Is the CCSD density matrix that of any state? HGeP with Ge–P at 2.4 Å, (10e, 9o)

The model geometry is linear, with these bond lengths in Å: Ge–P 2.00; Ge–H 1.53. From there Ge–P is set to 2.4 Å, the pieces moving rigidly. H is the Coulomb Hamiltonian of 10 electrons in the 9 natural orbitals of a ¹A₁ CASSCF/cc-pVDZ solution, with 19 inner orbitals (10 a₁, 1 a₂, 4 b₁, 4 b₂) kept full. This finite model is defined by its integrals in double precision, and its lower bounds say nothing about the continuum.

Orbitals (C2v labels; main atomic weights):
1 (a₁): P 3sσ
2 (a₁): σ(Ge–H); Ge 4s 41%, H 1s 39%
3 (a₁): σ(Ge–P); P 3p 40%, Ge 4p 26%, Ge 4s 21%
4 (b₁), 5 (b₂): π(Ge–P); P 3p 60%, Ge 4p 40%
6 (b₁), 7 (b₂): π*(Ge–P); Ge 4p 60%, P 3p 40%
8 (a₁): σ*(Ge–P, Ge–H); P 3p 48%, Ge 4s 31%
9 (a₁): σ*(Ge–P, Ge–H); Ge 4p 51%, H 1s 31%

The determinant Φ with occupations |222220000⟩ lies at −2416.5182 hartree. E is H's lowest singlet eigenvalue, in millihartree (mEh) from there, and −E will be called the correlation energy. Which positivity conditions do the CCSD moments break, and does that take the CCSD energy below E?

Energy bounds are rounded outwards (lower ones down, upper ones up), and the Hartree–Fock, MP2, CCSD and CCSD(T) energies towards E. The bounds' gaps, and the percentages that follow, come from the printed numbers.

⟨H⟩ is linear in the one- and two-electron density matrices (the moments), so its minimum under conditions that every state obeys is a lower bound, here certified in interval arithmetic. The minimizing moments are called the optimum. With annihilators a, occupations n = a†a and their total N, ⟨B†B⟩ ≥ 0 for any linear combination B of monomials aa (D), a†a† (Q) or a†a (G). For aaa (T1) or a†aa (T2), the three-electron terms cancel in ⟨B†B + BB†⟩ ≥ 0. The moments are spin-invariant, and obey the sum rules ⟨X(N − 10)⟩ = ⟨XS_z⟩ = 0 for X = 1 or a†a.

Full CI (1,436 ¹A₁ functions) gives a state Ψ with the leading weights |222220000⟩ 0.780, |222022000⟩ 0.043, |222200200⟩ 0.043, |222111100⟩ 0.039, |221121010⟩ 0.017, |221210110⟩ 0.017. Ψ proves E ≤ −144.71 and is numerically exact, so a lower bound's gap to that is its own slack. MP2, CCSD (iterated from the CISD amplitudes) and CCSD(T) are floating-point values for the same H, on the restricted Hartree–Fock solution that Φ relaxes to. Its HOMO–LUMO gap is 0.31 hartree. In mEh from Φ, it lies at −4.44, MP2 at −126.72, CCSD at −137.68 and CCSD(T) at −141.85.

The CCSD moments are symmetrized matrix elements between its left (Λ) and right states. They obey the sum rules and give its energy, but since the two states differ, squares need not be positive. Like the optima, they are uncertified. In this selection, n with no arrow counts both spins, and S is an orbital's spin.
rounded mean of | Ψ | CCSD | DQG+T1+T2 | DQG
n₁ | 1.991 | 1.993 | 1.990 | 1.981
n₂ | 1.971 | 1.974 | 1.969 | 1.956
n₃ | 1.914 | 1.927 | 1.910 | 1.900
n₄, n₅ | 1.817 | 1.833 | 1.808 | 1.811
n₆, n₇ | 0.187 | 0.169 | 0.196 | 0.197
n₈ | 0.097 | 0.083 | 0.103 | 0.119
n₉ | 0.020 | 0.018 | 0.020 | 0.029
a†₆↑a†₆↓a₄↓a₄↑ | −0.216 | −0.214 | −0.218 | −0.215
a†₈↑a†₈↓a₃↓a₃↑ | −0.109 | −0.105 | −0.111 | −0.103
a†₈↑a†₈↓a₂↓a₂↑ | −0.046 | −0.044 | −0.046 | −0.041
S₄·S₅ | −0.029 | −0.032 | −0.032 | −0.040
S₃·S₈ | −0.018 | −0.013 | −0.018 | −0.023

An eigenvalue is the least value of a condition's mean square over B with coefficients of norm 1. For the CCSD moments:
condition | eigenvalue | its operator B
D | −0.0023 | 0.69 a₆↓a₆↑ − 0.69 a₇↓a₇↑ + 0.16 a₄↓a₄↑ − 0.16 a₅↓a₅↑ + …
Q | −0.0024 | 0.69 a†₄↑a†₄↓ − 0.69 a†₅↑a†₅↓ + 0.16 a†₆↑a†₆↓ − 0.16 a†₇↑a†₇↓ + …
G | −0.0018 | 0.50 a†₄↑a₆↑ + 0.50 a†₄↓a₆↓ − 0.50 a†₅↑a₇↑ − 0.50 a†₅↓a₇↓ + …
T1 | −0.00094 | 0.59 a₆↓a₆↑a₁↑ − 0.59 a₇↓a₇↑a₁↑ + 0.21 a₆↓a₆↑a₃↑ − 0.21 a₇↓a₇↑a₃↑ − 0.17 a₈↓a₆↑a₄↑ + …
T2 | −0.0046 | 0.42 n₆↑a₄↑ + 0.41 n₆↓a₄↑ − 0.31 a†₄↓a₆↓a₆↑ + 0.26 a†₇↑a₆↑a₅↑ + 0.24 a†₇↓a₆↓a₅↑ + …

CCSD violates D, for example on orbitals 4, 5 [π(Ge–P)] and 6, 7 [π*(Ge–P)]. Take B₁ = a₅↓a₄↑, B₂ = a₅↑a₄↓ and B₃ = a₇↓a₆↑.
rounded mean of | Ψ | CCSD
B₁†B₁ = n₄↑n₅↓ | 0.8483 | 0.8541
B₂†B₂ = n₄↓n₅↑ | 0.8483 | 0.8541
B₃†B₃ = n₆↑n₇↓ | 0.0312 | 0.0207
B₁†B₂ = a†₄↑a†₅↓a₅↑a₄↓ | −0.0194 | −0.0212
B₁†B₃ = a†₄↑a†₅↓a₇↓a₆↑ | −0.1134 | −0.1032
B₂†B₃ = a†₄↓a†₅↑a₇↓a₆↑ | 0.0873 | 0.0937
For B = B₁ − B₂ + 8B₃, the last column gives ⟨B†B⟩ = 0.8541 + 0.8541 + 64×0.0207 + 2×0.0212 − 16×0.1032 − 16×0.0937 = −0.0750, against 0.5210 in Ψ.

CCSD violates Q, for example on orbitals 4, 5 [π(Ge–P)] and 6, 7 [π*(Ge–P)]. Take B₁ = a†₆↑a†₇↓, B₂ = a†₆↓a†₇↑ and B₃ = a†₄↑a†₅↓.
rounded mean of | Ψ | CCSD
B₁†B₁ = (1−n₆↑)(1−n₇↓) = 1 − n₆↑ − n₇↓ + n₆↑n₇↓ | 0.8447 | 0.8516
B₂†B₂ = (1−n₆↓)(1−n₇↑) = 1 − n₆↓ − n₇↑ + n₆↓n₇↑ | 0.8447 | 0.8516
B₃†B₃ = (1−n₄↑)(1−n₅↓) = 1 − n₄↑ − n₅↓ + n₄↑n₅↓ | 0.0309 | 0.0207
B₁†B₂ = a₇↓a₆↑a†₆↓a†₇↑ = a†₆↓a†₇↑a₇↓a₆↑ | −0.0194 | −0.0212
B₁†B₃ = a₇↓a₆↑a†₄↑a†₅↓ = a†₄↑a†₅↓a₇↓a₆↑ | −0.1134 | −0.1032
B₂†B₃ = a₇↑a₆↓a†₄↑a†₅↓ = a†₄↑a†₅↓a₇↑a₆↓ | 0.0873 | 0.0937
For B = B₁ − B₂ + 8B₃, the last column gives ⟨B†B⟩ = 0.8516 + 0.8516 + 64×0.0207 + 2×0.0212 − 16×0.1032 − 16×0.0937 = −0.0800, against 0.4946 in Ψ.

CCSD violates G, for example on orbitals 4, 5 [π(Ge–P)] and 6, 7 [π*(Ge–P)]. Take B₁ = a†₆↓a₅↓ and B₂ = a†₄↑a₇↑.
rounded mean of | Ψ | CCSD
B₁†B₁ = n₅↓(1−n₆↓) = n₅↓ − n₅↓n₆↓ | 0.8352 | 0.8415
B₂†B₂ = (1−n₄↑)n₇↑ = n₇↑ − n₄↑n₇↑ | 0.0198 | 0.0093
B₁†B₂ = a†₅↓a₆↓a†₄↑a₇↑ = −a†₄↑a†₅↓a₇↑a₆↓ | −0.0873 | −0.0937
In the last column the cross term's size exceeds the Cauchy–Schwarz limit √(0.8415×0.0093) = 0.0885. For B = B₁ + 8B₂, ⟨B†B⟩ = 0.8415 + 64×0.0093 − 16×0.0937 = −0.0625, against 0.7056 in Ψ.

CCSD violates T1, for example on orbitals 1 [P 3sσ], 4, 5 [π(Ge–P)] and 6, 7 [π*(Ge–P)]. Take B₁ = a₅↓a₅↑a₁↑, B₂ = a₄↓a₄↑a₁↑, B₃ = a₆↓a₆↑a₁↑ and B₄ = a₇↓a₇↑a₁↑ (braces are anticommutators).
rounded mean of | Ψ | CCSD
{B₁†, B₁} = n₁↑n₅↑n₅↓ + (1−n₁↑)(1−n₅↑)(1−n₅↓) = 1 − n₁↑ − n₅↑ − n₅↓ + n₁↑n₅↑ + n₁↑n₅↓ + n₅↑n₅↓ | 0.87212 | 0.88142
{B₂†, B₂} = n₁↑n₄↑n₄↓ + (1−n₁↑)(1−n₄↑)(1−n₄↓) | 0.87212 | 0.88142
{B₃†, B₃} = n₁↑n₆↑n₆↓ + (1−n₁↑)(1−n₆↑)(1−n₆↓) | 0.06199 | 0.05487
{B₄†, B₄} = n₁↑n₇↑n₇↓ + (1−n₁↑)(1−n₇↑)(1−n₇↓) | 0.06199 | 0.05487
{B₁†, B₂} = [n₁↑ + (1−n₁↑)]a†₅↑a†₅↓a₄↓a₄↑ = a†₅↑a†₅↓a₄↓a₄↑ | 0.00768 | 0.00934
{B₁†, B₃} = [n₁↑ + (1−n₁↑)]a†₅↑a†₅↓a₆↓a₆↑ = a†₅↑a†₅↓a₆↓a₆↑ | −0.01586 | −0.01727
{B₁†, B₄} = [n₁↑ + (1−n₁↑)]a†₅↑a†₅↓a₇↓a₇↑ = a†₅↑a†₅↓a₇↓a₇↑ | −0.21649 | −0.21416
{B₂†, B₃} = [n₁↑ + (1−n₁↑)]a†₄↑a†₄↓a₆↓a₆↑ = a†₄↑a†₄↓a₆↓a₆↑ | −0.21649 | −0.21416
{B₂†, B₄} = [n₁↑ + (1−n₁↑)]a†₄↑a†₄↓a₇↓a₇↑ = a†₄↑a†₄↓a₇↓a₇↑ | −0.01586 | −0.01727
{B₃†, B₄} = [n₁↑ + (1−n₁↑)]a†₆↑a†₆↓a₇↓a₇↑ = a†₆↑a†₆↓a₇↓a₇↑ | 0.00933 | 0.01061
For B = 2B₁ − 2B₂ − 9B₃ + 9B₄, the last column gives ⟨B†B + BB†⟩ = 4×0.88142 + 4×0.88142 + 81×0.05487 + 81×0.05487 − 8×0.00934 + 36×0.01727 − 36×0.21416 − 36×0.21416 + 36×0.01727 − 162×0.01061 = −0.02932, against 1.00108 in Ψ.

The lower bounds L are:
conditions | L | gap over −E | seconds
DQ | −1134.24 | 684% | 0.2
DQG | −168.23 | 16% | 0.4
DQG+T1 | −158.44 | 9.5% | 0.6
DQG+T1+T2 | −147.28 | 1.8% | 4.4
Each comes with an identity ⟨H⟩ − L = a sum of squares, which holds for any moments that obey the sum rules. Split by condition, the certificates found give, in mEh:
certificate | moments | D | Q | G | T1 | T2 | rounding | ⟨H⟩ − L
DQ | Ψ | 140.63 | 848.90 | – | – | – | 0.00 | 989.53
DQ | CCSD | 135.12 | 861.44 | – | – | – | 0.00 | 996.56
DQG | Ψ | 1.18 | 5.77 | 16.56 | – | – | 0.01 | 23.52
DQG | CCSD | 1.14 | 5.99 | 23.42 | – | – | 0.00 | 30.55
DQG+T1 | Ψ | 0.09 | 1.54 | 5.66 | 6.43 | – | 0.01 | 13.73
DQG+T1 | CCSD | 0.13 | 1.81 | 13.47 | 5.34 | – | 0.01 | 20.76
DQG+T1+T2 | Ψ | 0.01 | 0.08 | 0.63 | 0.00 | 1.86 | −0.01 | 2.57
DQG+T1+T2 | CCSD | 0.02 | 0.31 | 3.08 | 0.00 | 6.19 | 0.00 | 9.60

CCSD is at least 7.03 mEh above E (about 4.9% of −E), although no state has its moments. CCSD(T) is at least 2.86 mEh above E (about 2.0% of −E). MP2 is at least 17.99 mEh above E (about 12% of −E).